Anisotropic chiral Rabi model with a Kerr term: third level of a sector

A doublet (σz = ±1, σ₊ = σ₋† = |↑⟩⟨↓|) couples to untruncated oscillators a and b. In units of a's quantum,
H = a†a + b†b + 0.25σz + 0.25a†²a² + (aσ₊ + a†σ₋) + 1.5(b†σ₊ + bσ₋).
Enclose the third-lowest eigenvalue E among the states that H connects to |0,0,↓⟩ (no quanta in a, none in b).

Bounds are rounded outwards (lower ones down, upper ones up). Gaps come from the printed numbers.

aσ₊ annihilates |0,0,↓⟩, and b†σ₊ and a†σ₋ alternately generate |0,0,↓⟩, |0,1,↑⟩, |1,1,↓⟩, |1,2,↑⟩, |2,2,↓⟩, …. In this chain d(n) = ⟨n|H|n⟩ and β(n) = ⟨n−1|H|n⟩², counting sites from 0.
|j,j,↓⟩: d(2j) = j + j − 0.25 + 0.25j(j−1) = 0.25j² + 1.75j − 0.25, β(2j) = j.
|j,j+1,↑⟩: d(2j+1) = j + (j+1) + 0.25 + 0.25j(j−1) = 0.25j² + 1.75j + 1.25, β(2j+1) = 2.25(j+1).
Thus d = −0.25, 1.25, 1.75, 3.25, 4.25, 5.75, 7.25, 8.75, … and β = 0, 2.25, 1, 4.5, 2, 6.75, 3, 9, ….

For any weight q > 0, a link can lower the energy by at most qψ(n)² + (β/q)ψ(n−1)², by a completed square. So H ≥ diag R, with R(n) = d(n) − q(n) − β(n+1)/q(n+1) and q(0) = 0. For the tail, q(2j) = 0.8j and q(2j+1) = 0.9(j+1) give
R(2j) = 0.25j² + 1.75j − 0.25 − 0.8j − 2.5 = 0.25j² + 0.95j − 2.75,
R(2j+1) = 0.25j² + 1.75j + 1.25 − 0.9(j+1) − 1.25 = 0.25j² + 0.85j − 0.9.
Beyond site 9, R(n) ≥ R(10) = 8.25 ≥ x = 1.739, so there the pivots of H − x, eliminated inwards by p(n) = d(n) − x − β(n+1)/p(n+1), are at least q(n). From q(10) = 4, rounding down:
p(9): 10.511 − 5/4 → 9.261
p(8): 9.011 − 11.25/9.261 → 7.796
p(7): 7.011 − 4/7.796 → 6.497
p(6): 5.511 − 9/6.497 → 4.125
p(5): 4.011 − 3/4.125 → 3.283
p(4): 2.511 − 6.75/3.283 → 0.454
p(3): 1.511 − 2/0.454 → −2.895
p(2): 0.011 + 4.5/2.895 → 1.565
p(1): −0.489 − 1/1.565 → −1.128
p(0): −1.989 + 2.25/1.128 → 0.005
With two negative pivots, Sylvester's law of inertia allows at most two levels below x, so E ≥ 1.739.

Cutting the chain after site 9 can only raise each level (Ritz). At x = 1.741, rounding up:
p(9): 10.509 → 10.509
p(8): 9.009 − 11.25/10.509 → 7.939
p(7): 7.009 − 4/7.939 → 6.506
p(6): 5.509 − 9/6.506 → 4.126
p(5): 4.009 − 3/4.126 → 3.282
p(4): 2.509 − 6.75/3.282 → 0.453
p(3): 1.509 − 2/0.453 → −2.906
p(2): 0.009 + 4.5/2.906 → 1.558
p(1): −0.491 − 1/1.558 → −1.132
p(0): −1.991 + 2.25/1.132 → −0.003
Three are negative, so E < 1.741.

Likewise, with more digits and enough sites to converge, for levels 1 to 4:
level | uncoupled | lower | upper
1 | −0.25 | −1.3316 | −1.3315
2 | 1.25 | −0.0428 | −0.0427
3 | 1.75 | 1.7401 | 1.7402
4 | 3.25 | 2.4773 | 2.4774
Levels 3 and 4 stay at least 0.737 apart.

Levels 2 to 4 have the mean spacing D ≈ 1.26. Each row is a separate certificate, whose pivots keep more digits than the worked ones.
last site kept | lower (pivots) | upper (chain cut there) | gap/D | time
2 | 0.15 (tail) | 2.87 | 2.2 | 3 ms
3 | 0.15 (tail) | 2.32 | 1.7 | 3 ms
5 | 1.59 | 1.88 | 0.23 | 3 ms
7 | 1.732 | 1.745 | 0.010 | 3 ms
10 | 1.7401924 | 1.7401979 | 4.4e-6 | 5 ms
12 | 1.7401960777 | 1.7401960857 | 6.3e-9 | 4 ms
(tail): set by the least R further out.

The uncertified eigenvector's largest weights are 36% on |2,2,↓⟩, 22% on |2,3,↑⟩ and 17% on |0,1,↑⟩, with ⟨a†a⟩ ≈ 1.42, ⟨b†b⟩ ≈ 1.85 and ⟨σz⟩ ≈ −0.125.